Sturmian bounds for H₄³⁺ as a square

Nuclei 1–4, each of charge 1, are fixed in order around a square of side 4 about the origin of the xy plane, with 1 on the x axis. An electron in ℝ³, at distances r₁, …, r₄ from them, has H = −½Δ − 1/r₁ − 1/r₂ − 1/r₃ − 1/r₄ in atomic units. We enclose its ground energy E.

Bounds are rounded outwards (lower ones down, upper ones up). Gaps come from the printed bounds.

The point group D₄h makes all 4 sites equivalent. The table gives the distances Rᵢⱼ, the potential of the other charges Zⱼ, and ⟨H⟩ (rounded up) in each nucleus's own 1s orbital. Distances, overlaps and matrices are shown rounded, but used unrounded.
site | to 1 | to 2 | to 3 | to 4 | Σ Zⱼ/Rᵢⱼ | 1s energy
1 | 0 | 4 | 5.66 | 4 | 0.677 | −1.17
Site 1 gives E ≤ −1.17, and merging all 4 units of charge gives E ≥ −8.

In the inner product of −½Δ + k²/2, k/rᵢ = Σₙ Pᵢₙ/n, where Pᵢₙ projects on the n² Sturmians of shell n about site i (hydrogen orbitals, all with exponent k). So H ≥ −k²/2 exactly when K = Σ ZᵢPᵢₙ/n is at most k (Birman–Schwinger). Past shell N, replacing 1/n by 1/(N+1) raises K and gives a lower bound on E, while replacing it by 0 gives an upper bound. As Σₙ Pᵢₙ = 1, either leaves a finite matrix.

For N = 1, K ≤ 2 + ½Σ ZᵢPᵢ₁, and that sum's nonzero eigenvalues are those of Mᵢⱼ = S(Rᵢⱼ)Zⱼ, with the overlap S(R) = (1+kR)e^(−kR). For a positive v, the top one lies between the least and greatest (Mv)ᵢ/vᵢ (Collatz–Wielandt). At k = 2.55, S(4) = 0.00042 and the rest are under 0.0005. Each row sums to 1 + 2×0.00042 + …, which unrounded is at most 1.001. So K ≤ 2 + 1.001/2 ≤ 2.55, and E ≥ −3.25125.
For the upper bound, K ≥ Σ ZᵢPᵢ₁. At k = 1.12, S(4) = 0.062 and S(5.66) = 0.013. Each row sums to 1 + 2×0.062 + 0.013, which unrounded is at least 1.137. So K reaches 1.137 ≥ 1.12, and E ≤ −0.6272.

For N = 2, K ≤ 4/3 + Σ Zᵢ(2Pᵢ₁/3 + Pᵢ₂/6). The ground state is positive, hence symmetric, which leaves 3 functions: the 1s, the 2s and the 2p that points away from the centroid, each summed over equivalent sites and divided by the root of their number. With w = kR, overlaps along a bond are e^(−w) times −2w²/3 (1s, 2s), 1+w−2w²/3+w³/3 (2s, 2s), 2w(1+w)/3 (1s, facing 2p), w(1+w−w²)/3 (2s, facing 2p), 1+w−w³/3 (parallel 2pσ) and 1+w+w²/3 (2pπ). At k = 2.03, let G be the Gram matrix, and d be 2.03 − 4/3 divided by 2Zᵢ/3 or Zᵢ/6. Then G ≤ diag(d) proves K ≤ k.
G | 1s | 2s | 2p | d
1s | 1.006 | −0.027 | −0.022 | 1.045
2s | −0.027 | 1.090 | 0.069 | 4.18
2p | −0.022 | 0.069 | 1.065 | 4.18
diag(d) − G has the positive pivots 0.0394, 3.07 and 3.10, so E ≥ −2.06045.

More shells, with k tuned, give these bounds in interval arithmetic. Only functions invariant under D₄h are needed, as the ground state is positive.
N | functions | tail 4/(N+1) | lower | upper | gap/(−E) | time
1 | 1 | 2 | −3.13 | −0.64 | 193% | 10 ms
2 | 3 | 4/3 | −2.01 | −0.78 | 95% | 9 ms
3 | 7 | 1 | −1.57 | −1.00 | 44% | 8 ms
4 | 13 | 4/5 | −1.40 | −1.16 | 19% | 9 ms
6 | 34 | 4/7 | −1.319 | −1.254 | 5.0% | 10 ms
8 | 70 | 4/9 | −1.302 | −1.271 | 2.4% | 20 ms
12 | 203 | 4/13 | −1.2936 | −1.2843 | 0.72% | 60 ms
16 | 444 | 4/17 | −1.2915 | −1.2870 | 0.35% | 0.2 s
20 | 825 | 4/21 | −1.2908 | −1.2882 | 0.20% | 1.0 s
From N = 12 to 20 the gap falls like N^−2.5. The upper bound passes site 1's −1.17 by N = 6. An uncertified Ritz calculation in 208 Gaussians gives −1.2897.

A cut only misprices the weight beyond it. Here, uncertified, are the N = 20 trial state's weights ⟨Pᵢₙ⟩ in percent, the Gaussians' ⟨1/rᵢ⟩ = −∂E/∂Zᵢ, and the same derivative of the N = 2 lower bound.
site | n=1 | 2 | 3 | 4 | 5 | 6 | n>6 | ⟨1/rᵢ⟩ | at N=2
1 | 18.1 | 12.4 | 16.6 | 20.8 | 15.0 | 5.2 | 11.9 | 0.411 | 0.988
So ⟨−½Δ⟩ ≈ −1.290 + 4×0.411 ≈ 0.35.

Multiplying every length by t, at N = 20, with the nuclear repulsion U ≥ 1.353/t:
t | E | gap/(−E) | E + U at least
0.25 | [−3.40371, −3.40320] | 0.015% | 2.00
0.5 | [−2.14483, −2.14399] | 0.039% | 0.561
0.75 | [−1.5947, −1.5931] | 0.10% | 0.209
1 | [−1.2908, −1.2882] | 0.20% | 0.0622
1.25 | [−1.1045, −1.1001] | 0.40% | −0.0221
1.5 | [−0.9849, −0.9776] | 0.75% | −0.0829
2 | [−0.852, −0.836] | 1.9% | −0.176